Delsarte–Yudin and Cohn–Woo three-point bounds for 19 axes on ℝP³ with the Coulomb repulsion 1/r

N = 19 undirected axes in ℝ⁴ act as classical particles. Two at an angle θ have the distance r = sin θ. (As unit quaternions they are orientations of a rigid body, and θ is half the rotation angle.) The energy E sums 1/r over all 171 pairs, and E₀ is its minimum.

Bounds are rounded outwards (lower ones down, upper ones up). The percentages that pairs and triples leave or close come from the printed bounds.

With t = cos²θ, a pair has f(t) = 1/(1 − t)^(1/2). The zonal polynomials of ℝP³ are P₁ = (4t − 1)/3, P₂ = (16t² − 12t + 1)/5, P₃ = (64t³ − 80t² + 24t − 1)/7, P₄ = (256t⁴ − 448t³ + 240t² − 40t + 1)/9, … By the addition theorem, each structure factor S_k = 1 + (2/19) Σ_pairs P_k(t) is a sum of squares. For h = Σ c_k P_k,
E = 180.5 c₀ − 9.5 h(1) + Σ_pairs (f − h) + 9.5 Σ_(k≥1) c_k S_k,
so E₀ ≥ 180.5 c₀ − 9.5 h(1) if h ≤ f and c₁, c₂, … ≥ 0.

Where should h touch f? The uniform moments are ⟨t^j⟩ = 1/4, 1/8, 5/64, … If S₁ to S_m vanished, a particle's 18 partners would have Σ t^j = 19⟨t^j⟩ − 1 = 15/4, 11/8, 31/64, … up to j = m. Rule m, the Gauss or Radau quadrature for these sums, puts w partners at each root t of a polynomial. As f's derivatives are nonnegative, its Hermite interpolant there is an h ≤ f. Each has c_k ≥ 0, and proves E₀ ≥ 9.5 Σ w f. The last column is the rule's own 1 + Σ w P_(m+1)(t), which no real configuration can make negative. All entries are calculated from the unrounded t and w.
m | polynomial | t (w) | f(t) | lower bound | S_(m+1)
1 | 24t − 5 | 5/24 (18) | 1.124 | 192.18 | −1.9
2 | t(30t − 11) | 0 (7.77), 11/30 (10.23) | 1.000, 1.257 | 195.927 | 0.18
At m = 3, 144t² − 48t − 1 has a root outside (0, 1). Rule 2 has S₄ = 3.2, S₅ = −0.46, S₆ = 1.0, S₇ = 1.3, S₈ = 1.5. Imposing S_k ≥ 0 up to k = 14 gives 195.995.

For an explicit h of degree 2, round the nodes to 0, 0.4, 0.4 (doubled where h is tangent). Calculated unrounded and shown to 5 decimals, f's divided differences are
order 0: 1, 1.29099, 1.29099
order 1: 0.72749, 1.07583
order 2: 0.87086
h = 1 + 0.72749t + 0.87086t(t − 0.4)
= 1 + 0.37914t + 0.87086t²
= 1.20364 + 0.77421 P₁ + 0.27214 P₂.
Here f − h = t(t − 0.4)² f⁽³⁾(ξ)/6 ≥ 0, h(1) = 2.25 and E₀ ≥ 195.88.

Could real particles follow rule 2? Call its shells A, B. The polynomials ℓ_a = Σ ℓ_ak P_k that are 1 on shell a and 0 on the others are 0.3182 − 2.0455 P₁, 0.6818 + 2.0455 P₁. Sums of their products would be uniform averages, so a pair in shell c, at t, would carry 19 Σ ℓ_ak ℓ_bk P_k(t)/n_k − ℓ_a(1)δ_bc − ℓ_b(1)δ_ac triangles with the other sides a and b, where n_k = 1, 9 counts harmonics. The table uses the unrounded t and ℓ.
ab on c | Gram determinant (best signs) | count
AA on A | 1 | 2.434
AB on A | 0.633 | 4.339
BB on A | 0.267 | 5.888
AA on B | 0.633 | 3.298
AB on B | 0.267 | 4.475
BB on B | 0.344 | 4.752
The counts aren't all integers.

For three distinct particles x, y, z let u = x·y, v = x·z, p = y·z − uv and q = (1 − u²)(1 − v²). The zonal polynomials of the azimuths about x become Q₀ = 1, Q₁ = p, Q₂ = (3p² − q)/2, Q₃ = (5p³ − 3pq)/2, Q₄ = (35p⁴ − 30p²q + 3q²)/8, Q₅ = (63p⁵ − 70p³q + 15pq²)/8, … Averaged over triples, for i, j of the parity of k, M_k[i, j] = 17⟨u^i v^j Q_k⟩ + ⟨u^(i+j) (1 − u²)^k⟩ is positive semidefinite, by the same addition theorem, and the Gram determinant requires q ≥ p². A semidefinite program adds this up to total degree D, and interval arithmetic verifies its bound.
D | moments | nearest shells t (w) with w > 0.06, uncertified | lower bound | seconds
8 | 14 | 0.01 (8.2), 0.37 (9.8) | no gain | 0.4
12 | 33 | 0 (2.3), 0.01 (5.9), 0.37 (9.8) | 195.998 | 0.7
16 | 63 | 0.0001 (4.4), 0.03 (4), 0.16 (0.1), 0.38 (9.5) | 196.053 | 1.0
20 | 107 | 0.0001 (4.3), 0.03 (3.7), 0.09 (0.6), 0.38 (9.2), 0.42 (0.2) | 196.063 | 9.8
24 | 168 | 0.0004 (4.9), 0.05 (3.7), 0.38 (9.4) | 196.065 | 45

The best of 1000 numerical descents has, numerically, 19 inequivalent sites, with t from 3×10⁻⁶ to 0.481. Its verified energy gives 196.065 ≤ E₀ ≤ 196.244. Random positions average 217.72, so the correlation energy (the amount that the upper bound saves) is 21.48. Pairs alone leave 1.2% of the correlation energy. Triples close 0% of that at D = 8, 1.2% at D = 12, 23.3% at D = 16, 27.3% at D = 20 and 28.1% at D = 24, leaving 0.83%.

At D = 16 the gain over pairs (uncertified) falls to 86% without q ≥ p², 29% without M₁, 57% without M₂, 36% without M₃, 45% without M₄ and 63% without M₅. It stays above 95% without M₀. These tests don't cover the other constraints. At D = 24, S₁ to S₆ are 0, 0.0041, 0.34, 2.7, 0.25, 0.46 in the relaxed optimum (where 0 means under 10⁻⁴) and 0.0014, 0.010, 0.47, 2.4, 0.33, 0.78 in the trial. On the trial, the certificate's slack comes from M₄ (28%), penalized triangles (19%), M₅ (17%), M₃ (15%) and smaller terms (21%). No pair's slack can exceed the gap, so interval bounds on it show that a ground state has every r ≥ 0.22.